The mean radius and kinetic energy of a quark pair in the Cornell potential, for l = 3

One particle moves in the 3D continuum with H = −½∇² + V, where V = −1/(2r) + r. Its lowest state with angular momentum l = 3 is ψ, with energy E₀. Enclose the mean radius ⟨r⟩ and the kinetic energy ⟨T⟩, using trial functions that are r³ exp(−κr) times a polynomial of n terms. Bounds are rounded outwards. Widths are taken from the printed bounds; other table entries, intermediate steps and diagnostics use unrounded values.

The bound τ is rounded up, except where it multiplies another number. The table's energies E and the margin after “within” are rounded up too.

As r is convex in 1/r, it lies above its tangent at r = 3, 6 − 9/r. So V ≥ 6 − 19/(2r), and the second l = 3 level is at least β = 6 − (19/2)²/50 = 839/200 = 4.195.

Take the radial trial function φ = g = r³ exp(−5r/3). Averages over the density g²r² are [rᵏ] = (k + 8)!/(40320×(10/3)ᵏ). Hφ = hg, with h = 37/(6r) − 25/18 + r. So E = [h] = 185/72 − 25/18 + 27/10 = 1397/360 ≈ 3.8806, and [h²] = 34225/4536 − 4625/648 + 4621/324 − 15/2 + 81/10 = 43291/2835 ≈ 15.2702, which before rounding leaves the variance σ² ≈ 0.21148. By Temple and Eckart, φ's angle to ψ has tan θ ≤ τ = σ/(β − E) = 0.45987/0.31444 ≈ 1.47.

A small angle alone does not bound an unbounded A. But expanding ⟨ψ|A|φ⟩ about either state shows that their means differ by at most τ(Δ + Δ_ψ), where Δ and Δ_ψ are the standard deviations of A in φ and ψ. For A = r, φ has ⟨A⟩ = 27/10 = 2.7 and ⟨A²⟩ = 81/10, so Δ = 0.9000. The gap limits ψ's spread: Aψ's excited part has the energy ½⟨A′²⟩, so Δ_ψ² ≤ ⟨A′²⟩/(2(β − E)) ≤ 1.261². So ⟨A⟩ ≤ 2.700 + 1.462×(0.9000 + 1.261) < 5.861. From below, A ≥ 0 is enough (Weinhold): ⟨A⟩ ≥ ⟨ψ|A|φ⟩²/2.700 ≥ (2.700 − 1.462×0.9000)²/(2.700(1 + τ²)) ≈ 0.2259.

Take A = T. For l = 3, the kinetic energy T obeys T/2 − 1/(2r) ≥ −1/64, so T ≤ 2(H + 1/64). The error δ = φ − ψ cos θ has ‖δ‖² ≤ τ²/(1 + τ²) = 0.68142 and, by Temple, ⟨δ|H − E₀|δ⟩ = E − E₀ ≤ σ²/(β − E) = 0.673. So ⟨δ|T|δ⟩ ≤ 2(0.673 + 0.681×3.896) ≈ 6.66. In φ, ⟨A⟩ = 25/18 ≈ 1.389, and since √⟨A⟩ is a norm, cos θ √⟨A⟩ in ψ is within 2.58 of 1.179. That gives [0.0, 44.4].

Each row takes the round κ with the least τ, in a range set by a numerical estimate of ⟨r⟩, with round coefficients up to n = 2 and Ritz vectors beyond, all evaluated in exact rationals. The times leave out the search:
n | κ | ms | E | σ | τ | ⟨r⟩ in φ | in ψ | ⟨T⟩ in φ | in ψ
1 | 5/3 | 0.3 | 3.88056 | 0.460 | 1.47 | 2.700 | [0.22, 5.87] | 1.389 | [0.0, 44.4]
2 | 2 | 0.5 | 3.83969 | 0.239 | 0.674 | 2.771 | [1.21, 4.13] | 1.267 | [0.0, 11.3]
3 | 5/2 | 1 | 3.81110 | 0.114 | 0.297 | 2.638 | [2.04, 3.20] | 1.379 | [0.12, 4.36]
4 | 9/4 | 2 | 3.80608 | 0.0791 | 0.204 | 2.606 | [2.24, 2.98] | 1.406 | [0.36, 3.25]
6 | 9/4 | 4 | 3.80548 | 0.0152 | 0.0390 | 2.606 | [2.55, 2.68] | 1.406 | [1.15, 1.69]
8 | 7/3 | 3 | 3.80544 | 0.00345 | 0.00886 | 2.606 | [2.593, 2.622] | 1.406 | [1.34, 1.47]
12 | 10/3 | 7 | 3.80544 | 4.66×10⁻⁵ | 0.000120 | 2.60571 | [2.60555, 2.60593] | 1.4060 | [1.4051, 1.4069]

The last intervals are 0.015% and 0.13% of their middles wide. Finite differences (uncertified) give ⟨r⟩ = 2.606 and ⟨T⟩ = 1.406, and the rest of the spectrum from 4.85, so β keeps 37% of the gap. The worked φ's true tan θ is 0.19, against 1.5. For ⟨r⟩, the true Δ_ψ is 0.673, against the last row's bound of 1.14.